Hydrogen in a lens-shaped cavity and an electric field

Hard paraboloids keep an electron to r + z < 4 and r − z < 6, with H = −½∇² − 1/r − 0.2z, in atomic units. Enclose E, the lowest level with L_z = 1, in the 3D continuum.

Bounds are rounded outwards (lower ones down, upper ones up), as are the least and greatest ratios before they are added. Gaps come from the printed numbers.

The cavity runs from z = −3 to 2, so the free atom gives E ≥ −0.125 − 0.4.

With ξ = r + z, η = r − z and ψ = (x + iy) f(ξ)g(η), r(H − ε)ψ/ψ = α(ξ) + β(η) − 1, where
  αf = −ξf″ − 2f′ + (−0.05ξ² − ½εξ)f,
  βg = −ηg″ − 2g′ + (0.05η² − ½εη)g.
For positive f and g that vanish at the wall, min α + min β ≥ 1 proves E ≥ ε, and max α + max β ≤ 1 proves E ≤ ε, since (H − ε)ψ/ψ then has one sign (Barta). Put ξ = 4t in f and η = 6t in g, with derivatives in t from now on. When a quotient's numerator and denominator are expanded in t^j(1 − t)^(n − j), it is a weighted mean of the ratios of their coefficients.

At ε = 0.33:
  αf = −0.25t f″ − 0.5f′ − (0.66t + 0.8t²)f, and a finite α needs f″(1) = −2f′(1),
  f = (1 − t)(3 − t²) = 3 − 3t − t² + t³,
  α = (1.5 + 1.02t − 2.4t² + 0.66t³ + 0.8t⁴)/(3 − t²),
  with ratios 1.5/3 ≈ 0.5000, 7.02/12 ≈ 0.5850, 9.66/17 ≈ 0.5682, 4.92/10 ≈ 0.4920, 1.58/2 ≈ 0.7900.
  3βg = −0.5t g″ − g′ − (2.97t − 5.4t²)g, and a finite β needs g″(1) = −2g′(1),
  g = (1 − t)(12 − 8t − 9t² + 16t³ − 9t⁴ + 2t⁵) = 12 − 20t − t² + 25t³ − 25t⁴ + 11t⁵ − 2t⁶,
  β = (20 − 12.64t − 38.44t² + 106.53t³ − 138.12t⁴ + 113.13t⁵ − 54.54t⁶ + 10.8t⁷)/[3(12 − 8t − 9t² + 16t³ − 9t⁴ + 2t⁵)],
  with ratios 20/36 ≈ 0.5556, 127.36/228 ≈ 0.5586, 305.72/585 ≈ 0.5226, 424.73/813 ≈ 0.5224, 350.8/675 ≈ 0.5197, 183.95/339 ≈ 0.5426, 55.44/96 ≈ 0.5775, 6.72/12 ≈ 0.5600.
Since 0.492 + 0.519 > 1, E ≥ 0.33.

At ε = 0.44:
  αf = −0.25t f″ − 0.5f′ − (0.88t + 0.8t²)f,
  f = (1 − t)(7 + t − 2t² − 2t³ + t⁴) = 7 − 6t − 3t² + 3t⁴ − t⁵,
  α = (3 + 1.34t + 1.02t² − 6.54t³ + 3.36t⁴ + 0.72t⁵ − 0.8t⁶)/(7 + t − 2t² − 2t³ + t⁴),
  with ratios 3/7 ≈ 0.429, 19.34/43 ≈ 0.450, 52.72/108 ≈ 0.488, 70.94/140 ≈ 0.507, 48.26/98 ≈ 0.492, 16.6/35 ≈ 0.474, 2.1/5 ≈ 0.420.
  75βg = −12.5t g″ − 25g′ − (99t − 135t²)g,
  g = (1 − t)(5 − 2t − 4t² + 4t³ − t⁴) = 5 − 7t − 2t² + 8t³ − 5t⁴ + t⁵,
  β = (175 − 170t − 2t² + 501t³ − 936t⁴ + 639t⁵ − 135t⁶)/[75(5 − 2t − 4t² + 4t³ − t⁴)],
  with ratios 175/375 ≈ 0.467, 880/2100 ≈ 0.419, 1773/4575 ≈ 0.388, 2293/5100 ≈ 0.450, 1480/3150 ≈ 0.470, 462/1050 ≈ 0.440, 72/150 ≈ 0.480.
Since 0.51 + 0.48 < 1, E ≤ 0.44.

Polynomials fitted to flatten α and β do better, and are checked exactly. Numerical solutions guide the fits and each ε. The ranges are taken at ε ≈ E, and gaps are relative to the rise 0.511 above the free level. Degree 2 gave no enclosure.
degree | range of α | range of β | lower | upper | relative gap | seconds
3 | 0.12 | 0.25 | 0.32 | 0.77 | 0.88 | 0.2
4 | 0.072 | 0.14 | 0.33 | 0.46 | 0.25 | 0.1
6 | 8.1e-4 | 0.0036 | 0.3846 | 0.3873 | 0.0053 | 0.1
8 | 1.8e-6 | 7.6e-5 | 0.385940 | 0.385987 | 9.2e-5 | 0.1
11 | 3.2e-9 | 1.5e-7 | 0.385963200 | 0.385963289 | 1.7e-7 | 0.2
α and β approach the separation constants 0.5141 and 0.4859 (uncertified).

Varying the coefficient of z:
coefficient of z | lower | upper
0.2 | 0.17612 | 0.17613
0 | 0.30264 | 0.30265
−0.2 | 0.38596 | 0.38597
−0.4 | 0.42759 | 0.42760
E is concave in that coefficient, so at −0.2 the chords give −0.42 ≤ ⟨z⟩ ≤ −0.20.